Testing second-order perturbation theory for a Coulomb-plus-cubic potential in two dimensions

(a) A particle in two dimensions has H = −∇² + V with V = r³/4 − 2/r (ħ²/2m = 1). E₀ is its lowest energy. Let C be the energy through second order in P = r³/4. First order is too high and the second-order term is negative, which suggests E₀ ≥ C. Prove or refute this.
(b) A particle in two dimensions has H = −∇² + V with V = r³/4 − 6/r (ħ²/2m = 1). E₀ is its lowest energy with angular momentum ℓ = 1. The rest is as in (a).

Bounds are rounded outwards (lower ones down, upper ones up), and in the proof C is rounded towards E₀. Gaps and percentages come from the rounded numbers as printed.

(a) The ground state has no node, so work among radial states. Here ∇²ψ = ψ″ + ψ′/r, with weight r.

Without P the state is φ = e^(−2r), at energy −4. Averaging over the normalized φ², ⟨rⁿ⁺¹⟩/⟨rⁿ⟩ = (n + 2)/4, so ⟨r²⟩ = 3/8, ⟨r³⟩ = 3/8, ⟨r⁴⟩ = 15/32, ⟨r⁵⟩ = 45/64, ⟨r⁶⟩ = 315/256 and ⟨r⁷⟩ = 315/128. Then the first order is ⟨r³/4⟩ = 3/32. The correction gφ solves −∇²g + 4g′ = 3/32 − r³/4, and matching powers gives g = −r⁴/64 − r³/48 − 3r²/128. The second order is
  ⟨g(P − 3/32)⟩ = ⟨−r⁷/256 − r⁶/192 − 3r⁵/512 + 3r⁴/2048 + r³/512 + 9r²/4096⟩ = −315/32768 − 105/16384 − 135/32768 + 45/65536 + 3/4096 + 27/32768 = −1173/65536
so C = −4 + 3/32 − 1173/65536 < −3.9241.

Let E₁ be the next level in this sector. The Coulomb potential V₀ = −4/r has levels eₙ = −16/(2n + 1)². Since
  r(V − V₀ − 2) = r⁴/4 − 2r + 2 = (r − 4/3)²(r²/4 + 2r/3 + 19/18) + (5/18)(r − 2/3)² ≥ 0
min–max gives E₁ ≥ −16/9 + 2 = 2/9. If E₁ ≥ ρ, then (H − E₀)(H − ρ) ≥ 0, so a state of mean energy η < ρ and variance σ² gives Temple's bounds η − σ²/(ρ − η) ≤ E₀ ≤ η.

For ψ = φ = e^(−2r), (H + 4)ψ = (r³/4)φ. Averaging over the normalized φ², ⟨rⁿ⁺¹⟩/⟨rⁿ⟩ = (n + 2)/4, so ⟨r³⟩ = 3/8 and ⟨r⁶⟩ = 315/256. Then
  (ψ, (H + 4)ψ) = ⟨r³/4⟩ = 3/32
  ‖(H + 4)ψ‖² = ⟨r⁶/16⟩ = 315/4096
so η = −4 + 3/32 = −125/32 and σ² = 315/4096 − (3/32)² = 279/4096. Thus E₀ ≥ −125/32 − (279/4096)/(2/9 + 125/32) > −3.9228. That exceeds C, so the claim is true here.

So −3.9228 ≤ E₀ ≤ −3.9062, a gap of 0.39% of the kinetic energy (4.22). Numerically (uncertified) E₀ ≈ −3.91720. On the same scale the lower bound misses it by 0.13%, and the upper by 0.26%. C ≈ −3.92415 lies below the numerical E₀ by 0.16% of that scale.

(b) Writing ψ = re^(iθ)f(r) makes f a radial function in 4 dimensions, with ∇²f = f″ + 3f′/r and weight r³.

Without P the state is φ = e^(−2r), at energy −4. Averaging over the normalized φ², ⟨rⁿ⁺¹⟩/⟨rⁿ⟩ = (n + 4)/4, so ⟨r²⟩ = 5/4, ⟨r³⟩ = 15/8, ⟨r⁴⟩ = 105/32, ⟨r⁵⟩ = 105/16, ⟨r⁶⟩ = 945/64 and ⟨r⁷⟩ = 4725/128. Then the first order is ⟨r³/4⟩ = 15/32. The correction gφ solves −∇²g + 4g′ = 15/32 − r³/4, and matching powers gives g = −r⁴/64 − r³/32 − 15r²/256. The second order is
  ⟨g(P − 15/32)⟩ = ⟨−r⁷/256 − r⁶/128 − 15r⁵/1024 + 15r⁴/2048 + 15r³/1024 + 225r²/8192⟩ = −4725/32768 − 945/8192 − 1575/16384 + 1575/65536 + 225/8192 + 1125/32768 = −17685/65536
so C = −4 + 15/32 − 17685/65536 < −3.801.

For real W(r), integrating ‖f′ + Wf‖² by parts gives H = A†A + U, with A = d/dr + W and U = V + div W − W², where div W = W′ + 3W/r (it is enough to treat f that vanish near r = 0). As A†A ≥ 0, E₀ ≥ inf U, and a number lies under U if the difference can be written with no negative term. With W = br + a, U = r³/4 − b²r² − 2abr + 4b − a² + (3a − 6)/r, and inf U is largest near a = 2.00 and b = 0.153. For W = r/6 + 2,
  div W = 2/3 + 6/r and W² = r²/36 + 2r/3 + 4
  U = r³/4 − r²/36 − 2r/3 − 10/3
  U + 189/50 = r³/4 − r²/36 − 2r/3 + 67/150 = (r − 1)²(r/4 + 37/96) + (25/288)(r − 21/25)² ≥ 0
so E₀ ≥ −189/50 = −3.78. That exceeds C, so the claim is true here.

Upper bound. The mean energy of any trial state is at least E₀. The state f = e^(−ar) has ⟨rⁿ⁺¹⟩/⟨rⁿ⟩ = (n + 4)/(2a), and kinetic energy a². So ⟨H⟩ = a² + 15/(4a³) − 4a, which has a minimum near a = 2.23, and a = 7/3 gives E₀ ≤ 49/9 + 405/1372 − 28/3 < −3.593.

A more flexible state does better. Take f = (1 − 7r/24)φ with φ = e^(−7r/4), so that f′/φ = 49r/96 − 49/24. Averaging over the normalized φ², ⟨rⁿ⁺¹⟩/⟨rⁿ⟩ = 2(n + 4)/7, so ⟨1/r⟩ = 7/6, ⟨r⟩ = 8/7, ⟨r²⟩ = 80/49, ⟨r³⟩ = 960/343, ⟨r⁴⟩ = 1920/343 and ⟨r⁵⟩ = 30720/2401. Then
  norm = ⟨49r²/576 − 7r/12 + 1⟩ = 5/36 − 2/3 + 1 = 17/36
  kinetic = ⟨2401r²/9216 − 2401r/1152 + 2401/576⟩ = 245/576 − 343/144 + 2401/576 = 637/288
  potential = ⟨49r⁵/2304 − 7r⁴/48 + r³/4 − 49r/96 + 7/2 − 6/r⟩ = 40/147 − 40/49 + 240/343 − 7/12 + 7/2 − 7 = −5389/1372
and E₀ ≤ (637/288 − 5389/1372)/(17/36) < −3.633.

So −3.780 ≤ E₀ ≤ −3.633, a gap of 3.0% of the kinetic energy (4.83). Numerically (uncertified) E₀ ≈ −3.6445. On the same scale the lower bound misses it by 2.8%, and the upper bounds −3.593 and −3.633 by 1.1% and 0.24%. C ≈ −3.8011 lies below the numerical E₀ by 3.2% of that scale.